Exactly solvable pieces for the spin-1 Heisenberg model on the columnar dimer cubic lattice, J = (1/4, 2/3, 1)

Spins 1 sit on the infinite columnar dimer cubic lattice. Its 3D cell has two sites (A1, A2), and A2(−1,0,0) is A2 shifted by (−1,0,0) cells. Each cell's six bonds form three symmetry classes:
class 1, J₁ = 1/4: A1–A2 (making dimers)
class 2, J₂ = 2/3: A1–A2(−1,0,0) (making dimers)
class 3, J₃ = 1: A1–A1(0,1,0), A1–A1(0,0,1), A2–A2(0,1,0), A2–A2(0,0,1) (making sheets)
H = Σ J Sᵢ·Sⱼ counts each bond once, with ħ = 1. Bound the ground-state energy per site, e.

Decimal bounds are rounded outwards (lower ones down, upper ones up). Gaps and percentages come from the printed numbers.

Let cₖ be the mean of ⟨S·S⟩ over class k. The classes have 1/2, 1/2 and 2 bonds per site, so e = (1/8)c₁ + (1/3)c₂ + 2c₃. An operator inequality on a small piece, averaged over its symmetry copies, constrains c₁, c₂ and c₃ in any state. Minimizing e under such constraints gives a lower bound. A piece's sites are numbered as listed, and a sum of spins shares its letter with its quantum number.

Single bonds allow −2 ≤ c₁, c₂, c₃ ≤ 1, so e ≥ −59/12, with the optimum c = (−2, −2, −2).

Stars.
(a) On the four-arm star {A1, A1(0,1,0), A1(0,−1,0), A1(0,0,1), A1(0,0,−1)}, K = S₂+S₃+S₄+S₅ and T = S₁+K give S₁·K = (1/2)T(T+1) − (1/2)K(K+1) − 1, with minimum −5 at (K, T) = (4, 3) (next −4 at (3, 2), then −3 at (2, 1)). Its four bonds of class 3 give 4c₃ ≥ −5, which the last optimum's −8 violates.
(b) On the five-arm star {A1, A2, A1(0,1,0), A1(0,−1,0), A1(0,0,1), A1(0,0,−1)}, K = S₂+…+S₆ and T = S₁+K give S₁·K = (1/2)T(T+1) − (1/2)K(K+1) − 1, with minimum −6 at (K, T) = (5, 4) (next −5 at (4, 3), then −4 at (3, 2)). Its bonds 1–2 (class 1) and 1–3, 1–4, 1–5, 1–6 (class 3) give c₁ + 4c₃ ≥ −6, which the last optimum's −10 violates.
(c) The five-arm star {A1, A1(0,1,0), A1(0,−1,0), A1(0,0,1), A1(0,0,−1), A2(−1,0,0)} has the levels of (b). Its bonds 1–6 (class 2) and 1–2, 1–3, 1–4, 1–5 (class 3) give c₂ + 4c₃ ≥ −6, which the last optimum's −10 violates.
By (a), (b) and (c), e = (1/24)(4c₃) + (1/8)(c₁ + 4c₃) + (1/3)(c₂ + 4c₃) ≥ −5/24 − 3/4 − 2 = −71/24, now at c = (−1, −1, −5/4).

Complete multipartite pieces.
(d) On the square {A1, A2(0,1,0), A2, A1(0,1,0)} (opposite corners first), K = S₁+S₂, L = S₃+S₄ and T = K+L give K·L = (1/2)T(T+1) − (1/2)L(L+1) − (1/2)K(K+1), with minimum −6 at (K, L, T) = (2, 2, 0) (next −5 at (2, 2, 1)). Its bonds 1–3, 2–4 (class 1) and 1–4, 2–3 (class 3) give 2c₁ + 2c₃ ≥ −6, which the last optimum's −9/2 satisfies.
They gain nothing, as c = (−1, −1, −5/4) still satisfies all 3 inequalities kept for these pieces. The others are 4c₃ ≥ −6, from equal weights on the square {A1, A1(0,1,1), A1(0,1,0), A1(0,0,1)} (opposite corners first); and 2c₂ + 2c₃ ≥ −6, from equal weights on the square {A1, A2(−1,1,0), A1(0,1,0), A2(−1,0,0)} (opposite corners first).

Trial states give upper bounds.
Put A2 down and A1 up, reversing with each step along the second or third axis. Then 1 of 1, 1 of 1 and 4 of 4 bonds are antiparallel, so c = (−1, −1, −1) and e ≤ −59/24 < −2.4583.
On each antiparallel bond of class 2 or 3, with i up and j down, now apply exp(−2iθ SˣᵢSʸⱼ), and write s = sin θ, u = cos θ. These gates commute, and a partner of spin S shortens a site's mean spin by u^(2S). Summing 2S over a site's partners gives m = 10. With g = uᵐ⁻¹, a gated bond's ⟨S·S⟩ is multiplied by gᵢgⱼ + s(gᵢ + gⱼ), and any other's by u^(2S) for each partner that its ends don't share:
  c₁ = −u²⁰
  c₂ = −u¹⁸ − 2su⁹
  c₃ = −u¹⁸ − 2su⁹
At s = 0.1, c ≈ (−0.9044, −1.1047, −1.1047) and e ≤ −2.6906.

Each row keeps the pieces above it, except in the last column. Gaps run from the exact fractions above to the −2.6906 of the gated state, relative to its magnitude.
pieces added | inequalities kept for these pieces (the strongest for each left side) | e ≥ | gap | e ≥ from these and single bonds
single bonds | 6 | −4.9167 | 83% | −4.9167
stars | 13 | −2.9584 | 10% | −2.9584
complete multipartite pieces | 3 | −2.9584 | 10% | −3.6875
The last column also rests on:
  for complete multipartite pieces, e = (1/16)(2c₁ + 2c₃) + (37/96)(4c₃) + (1/6)(2c₂ + 2c₃) ≥ −3/8 − 37/16 − 1 = −59/16
Of the inequalities kept in all rows together, ten aren't printed above, as no bound in the table needs them.

So −2.9584 ≤ e ≤ −2.6906. The gated state leaves slack 0.5812 in (a), 0.6768 in (b) and 0.4765 in (c). Multiplied by 1/24, 1/8 and 1/3, that is 9%, 32% and 59% of the gap of 0.2678. With e ≤ −2.6906, single bonds and the lettered inequalities force c₂ ≤ −0.196; −1.250 ≤ c₃ ≤ −0.886.

Varying J₁ alone also uses:
  c₁ + c₂ + 4c₃ ≥ −7, from equal weights on the six-arm star {A1, A2, A1(0,1,0), A1(0,−1,0), A1(0,0,1), A1(0,0,−1), A2(−1,0,0)}
The bound is then a broken line:
J₁ | optimal c | e ≥
0 to 1 | (−1, −1, −5/4) | −17/6 − (1/2)J₁
1 to 2 | (−2, −1, −1) | −7/3 − J₁